Cutting planes from counting electrons and coupling spins: 5 electrons in 5 orbitals of CH₂=CH···Cl···NH₂ with Cl 2.01 Å from C2 and 2.42 Å from N

The reacting complex CH₂=CH···Cl···NH₂, with Cl 2.01 Å from C2 and 2.42 Å from N, in a straight line. Bond lengths in Å: C2–C3 1.32. We keep 5 electrons in 5 localized ROHF/6-31G orbitals of the doublet, and freeze the other 36. Filled in the mean field: 1 = σ(Cl–C2), 2 = π(C2–C3). Half filled: 3 = p(N). Empty: 4 = π*(C2–C3), 5 = σ*(Cl–C2).

H = Σ h_pq E_pq + ½ Σ (pq|rs)(E_pq E_rs − δ_qr E_ps), where E_pq = a_p†a_q + b_p†b_q, and a and b annihilate up and down electrons. Our bounds are for this finite model, defined by these rounded integrals, with h_pq = h_qp, (pq|rs) = (qp|rs) = (rs|pq) and all others zero. All energies are in millihartree.
h11 = −1922, h22 = −1596, h33 = −1076, h44 = −1318, h55 = −1472, h12 = −1, h13 = −36, h15 = 135, h24 = −168, h34 = 2, h35 = 99
(11|11) = 518, (11|22) = 313, (11|33) = 185, (11|44) = 324, (11|55) = 485, (22|22) = 456, (22|33) = 116, (22|44) = 467, (22|55) = 355, (33|33) = 661, (33|44) = 117, (33|55) = 191, (44|44) = 499, (44|55) = 373, (55|55) = 512
(12|12) = 11, (13|13) = 8, (14|14) = 12, (15|15) = 138, (24|24) = 142, (25|25) = 13, (34|34) = 1, (35|35) = 13, (45|45) = 17
(11|13) = 28, (11|15) = 2, (11|24) = 80, (11|35) = −28, (22|13) = 26, (22|15) = −93, (22|23) = 2, (22|24) = 7, (22|34) = −1, (22|35) = −30, (33|13) = −43, (33|15) = 35, (33|23) = −2, (33|24) = 12, (33|34) = 2, (33|35) = 59, (44|13) = 28, (44|15) = −100, (44|23) = 2, (44|24) = −1, (44|34) = −2, (44|35) = −32, (55|13) = 30, (55|15) = −52, (55|24) = 97, (55|35) = −33
(12|14) = 11, (12|23) = 2, (12|25) = −11, (12|34) = 2, (12|45) = −12, (13|15) = −16, (13|24) = 9, (13|35) = −9, (14|23) = 2, (14|25) = −11, (14|34) = 2, (14|45) = −14, (15|24) = −41, (15|34) = 1, (15|35) = 19, (23|24) = −1, (23|25) = −2, (23|45) = −2, (24|34) = 1, (24|35) = −11, (25|34) = −2, (25|45) = 14, (34|45) = −3

How far can a lower bound on the energy E of the lowest doublet be raised by linear inequalities that can be derived by hand, with no new matrix conditions? The variational 2-RDM (two-electron reduced density matrix) lower bound, or bootstrap, is a semidefinite program. Its unknowns are the one- and two-body moments (expectation values), and it minimizes ⟨H⟩ under conditions that the true state meets. The moments that it finds, the minimizer, need not be those of any state. They can be taken real, and averaged over spin rotations. For an open shell, averaging over rotations makes the program smaller but the bound weaker. We start with the sum rules ⟨N⟩ = 5, ⟨E_pq N⟩ = 5⟨E_pq⟩ and ⟨S²⟩ = ¾, and with ⟨O†O⟩ ≥ 0 for every O that removes two electrons (the P condition), adds two (Q) or moves one (G). At each step we try several further conditions, and keep the cheapest that gains at least three quarters as much as the best.

For orbital 1, say, α1 = a1†a1, β1 = b1†b1, α1′ = 1 − α1, n1 = E11, m1 = 2 − n1, S1 is its spin, and z1, s1 and d1 project on zero, single and double occupation. A configuration lists the number of electrons in each orbital. The upper bound comes from a trial state, here the lowest doublet eigenvector, at −5366.776. Its main configurations, with their weights rounded down, are 22100 93.7%, 20120 4.0%, 02102 1.5%, 11111 0.35%, 12101 0.11%, 00122 0.07%. Numbers are computed in floating point unless they are called proved. Proved bounds are rounded outwards. Unproved energies and gains can be off by 1 in their last digit, as we round them so that they add up. Working uses the printed numbers, an expectation value given without working uses the unrounded moments, and a 0 may be a small number rounded.

Step 1. P, Q and G give −5369.369, which leaves a gap of 2.593. We show a few of the moments, rounded, in units of 10⁻⁴. We mostly pick ones that differ a lot from the trial state's, or that a test below depends on.
moment | meaning | trial state | minimizer
d4 | π*(C2–C3) doubly occupied | 410 | 428
S1·S3 | spin correlation of σ(Cl–C2) and p(N) | −10 | −155
S2·S3 | spin correlation of π(C2–C3) and p(N) | 1 | 90
S3·S4 | spin correlation of p(N) and π*(C2–C3) | 0 | 191
S3·S5 | spin correlation of p(N) and σ*(Cl–C2) | 0 | −124
E53 | an electron from p(N) to σ*(Cl–C2) | −118 | −229
E51² | a pair from σ(Cl–C2) to σ*(Cl–C2) | −2532 | −2652
Against the trial state, the minimizer changes the terms of H that move no electrons by +4.34. Among the others, it saves most on moving a pair from σ(Cl–C2) to σ*(Cl–C2) (−1.66), then an electron from p(N) to σ*(Cl–C2) (−1.18), then two electrons from σ(Cl–C2) and π(C2–C3) to π*(C2–C3) and σ*(Cl–C2) (−1.11).

To find the numbered tests, we scan thousands of simple inequalities at the minimizer, and pick a few that it breaks, favouring short ones with a large estimated gain.

(1) X = α1′ + β3 + α4 − β1′ − β4 takes integer values, so X(X − 1) ≥ 0.
⟨½X(X − 1)⟩ = ⟨β1′ + β4 − α1′β1′ + α1′β3 − β1′β3 + α1′α4 − β1′α4 − α1′β4 + β1′β4 + β3α4 − β3β4 − α4β4⟩ = 210 + 443 − 198 + 60 − 163 + 29 − 31 − 31 + 29 + 157 − 284 − 428 = −207, which is impossible. The trial state gives 31.

(2) W = S4·S5 − S3·S4 vanishes unless π*(C2–C3) has an unpaired electron. If only orbital 5 has one too, W ≥ −¾, and if only 3 has, W ≥ −¼. If both have, W is 0 in the quartet and ±½√3 in the doublets. So, rounding down, W ≥ −⅞ s4.
⟨⅞ s4 + S4·S5 − S3·S4⟩ = ⅞(30) + (−19) − 191 ≈ −184, which is impossible. The trial state gives 9.5.

(3) Let T = S1 + S3 + S5, the spin of σ(Cl–C2), p(N) and σ*(Cl–C2), and X = s3 − s1 − s5. If just 3 is singly occupied, X = 1 and a spin is left over, so T² ≥ ¾. Otherwise X ≤ 0. So T² ≥ ¾X.
⟨T² − ¾X⟩ = ⟨(3/2) s1 + (3/2) s5 + 2 S1·S3 + 2 S1·S5 + 2 S3·S5⟩ = (3/2)(22) + (3/2)(34) + 2(−155) + 2(−8) + 2(−124) = −490, which is impossible. The trial state gives 123. Mixing in 490/613 ≈ 80% of the trial state would repair it, so alone it can close at most that much of the gap.

A condition's cost is its number of Lagrange multipliers: one for an equation or inequality, and r(r + 1)/2 for each spin block with r rows, which makes 1000 for P, Q and G. Its gain is the rise in the bound when we add it and solve again.
condition | cost | gain
(1) alone | 1 | 0.126
(2) alone | 1 | 0.057
(3) alone | 1 | 0.215
(3) for every choice of orbitals | 30 | 0.219
(1) for every choice of orbitals | 60 | 0.229
(2) for every choice of orbitals | 60 | 0.242
We keep (3) alone, and the gap falls to 2.378.

Step 2. The unit is now 10⁻⁵.
moment | meaning | trial state | minimizer
m1n5 | holes in σ(Cl–C2) times electrons in σ*(Cl–C2) | 7234 | 8147
m2n4 | holes in π(C2–C3) times electrons in π*(C2–C3) | 16771 | 17491
S2·S3 | spin correlation of π(C2–C3) and p(N) | 10 | −785
S3·S4 | spin correlation of p(N) and π*(C2–C3) | 1 | 1135
E51² | a pair from σ(Cl–C2) to σ*(Cl–C2) | −25317 | −26570

(4) X = α3 + α5 − α1′ takes integer values, so X(X − 1) ≥ 0.
⟨½X(X − 1)⟩ = ⟨α1′ − α1′α3 − α1′α5 + α3α5⟩ = 2091 − 1075 − 2062 + 958 = −88, which is impossible. The trial state gives 60. So alone it can close at most 88/148 ≈ 59% of the gap.

(5) The spin of π(C2–C3) can't pair fully with p(N) and π*(C2–C3) at once. They have spin j ≤ 1, and its product with a spin ½ is at least −(j + 1)/2. So S2·(S3 + S4) ≥ −s2.
⟨s2 + S2·S3 + S2·S4⟩ = 380 + (−785) + (−151) = −556, which is impossible. The trial state gives 288. So alone it can close at most 556/844 ≈ 66% of the gap.

(6) X = m2 − n4, or 2 less the electrons in π(C2–C3) and π*(C2–C3), takes integer values, so X² ≥ X.
⟨X⟩ = ⟨m2 − n4⟩ = 9011 − 8848 = 163
⟨X²⟩ = ⟨m2 + n4 + 2 z2 + 2 d4 − 2 m2n4⟩ = 9011 + 8848 + 2(4315) + 2(4266) − 2(17491) = 39
⟨½X(X − 1)⟩ = ½(39) − ½(163) = −62, which is impossible. The trial state gives 22.9. So alone it can close at most 62/84.9 ≈ 73% of the gap.

condition | cost | gain
(4) alone | 1 | 0.049
(5) alone | 1 | 0.005
(6) alone | 1 | 0.018
(4), (5) and (6) | 3 | 0.072
(4) for every choice of orbitals | 10 | 0.052
(6) for every choice of orbitals | 10 | 0.018
(5) for every choice of orbitals | 30 | 0.025
(2) for every choice of orbitals | 60 | 0.027
(1) for every choice of orbitals | 60 | 0.014
The last addition has cut the gain of (2) for every choice of orbitals from 0.242 to 0.027. We keep (4), (5) and (6), and the gap falls to 2.306.

Step 3. The unit is now 10⁻⁴.
moment | meaning | trial state | minimizer
z2 | π(C2–C3) empty | 410 | 435
m1m2 | holes in σ(Cl–C2) times holes in π(C2–C3) | 71 | 151
m2n4 | holes in π(C2–C3) times electrons in π*(C2–C3) | 1677 | 1747
m2n5 | holes in π(C2–C3) times electrons in σ*(Cl–C2) | 75 | 173
E51² | a pair from σ(Cl–C2) to σ*(Cl–C2) | −2532 | −2659

(7) The spin of π(C2–C3) can't pair fully with σ(Cl–C2) and π*(C2–C3) at once. They have spin j ≤ 1. So S2·(S1 + S4) ≥ −s2.
⟨s2 + S1·S2 + S2·S4⟩ = 20 + (−14) + (−15) = −9, which is impossible. The trial state gives 3.4. So alone it can close at most 9/12.4 ≈ 73% of the gap.

(8) X = α1′ + α4 + β4 − α2′ − β2′ takes integer values, so X(X − 1) ≥ 0.
⟨½X(X − 1)⟩ = ⟨α2′ + β2′ − α1′α2′ − α1′β2′ + α1′α4 + α1′β4 + α2′β2′ − α2′α4 − β2′α4 − α2′β4 − β2′β4 + α4β4⟩ = 445 + 445 − 33 − 42 + 26 + 33 + 435 − 442 − 432 − 432 − 442 + 428 = −11, which is impossible. The trial state gives 4.2. So alone it can close at most 11/15.2 ≈ 72% of the gap.

condition | cost | gain
(7) alone | 1 | 0.018
(8) alone | 1 | 0.027
(7) and (8) | 2 | 0.037
(7) for every choice of orbitals | 30 | 0.027
(8) for every choice of orbitals | 30 | 0.027
(2) for every choice of orbitals | 60 | 0.011
(1) for every choice of orbitals | 60 | 0.002
We keep (7) and (8), and the gap falls to 2.269.

In one more step we solve with 7 conditions, but the one that we would keep narrows the gap by under 1%. We stop without it.

Erdahl's T1 condition is ⟨O†O + OO†⟩ ≥ 0 for any sum O of products of three annihilators. The three-body terms cancel. T2 is like T1, but for products of a creator followed by two annihilators. T2′ extends T2 by letting each of its two squares add its own single annihilators, on any of the same orbitals, to O.
These three additions cost 6, and close 12% of the gap. Leaving out each addition in turn would lose 0.000, 0.104 and 0.037. So (3) could now be dropped. For comparison, P, Q and G would leave 0.418 with all of T1 at a cost of 875, or 0.076 with all of T2′ at a cost of 10455. On top of all of T2′, our inequalities would add next to nothing.

For the member of the multiplet with Sz = S, which S₊ annihilates, instead of the average over rotations, P, Q and G alone would cost 2795 and leave an energy gap of 1.800.

For the conditions that we kept, the Lagrange multipliers write H as a constant plus terms with nonnegative expectation values (a sum-of-squares certificate, too long to print). Rounding them and the trial state, checking in exact arithmetic and rounding the result outwards proves −5369.045 ≤ E ≤ −5366.776.
Evaluating the certificate in the trial state shows where the remaining gap is, rounded so as to add up: 0.244 in P, 0.187 in Q, 1.735 in G, 0.080 in (4), (5) and (6) and 0.023 in (7) and (8). The other condition has under 0.001.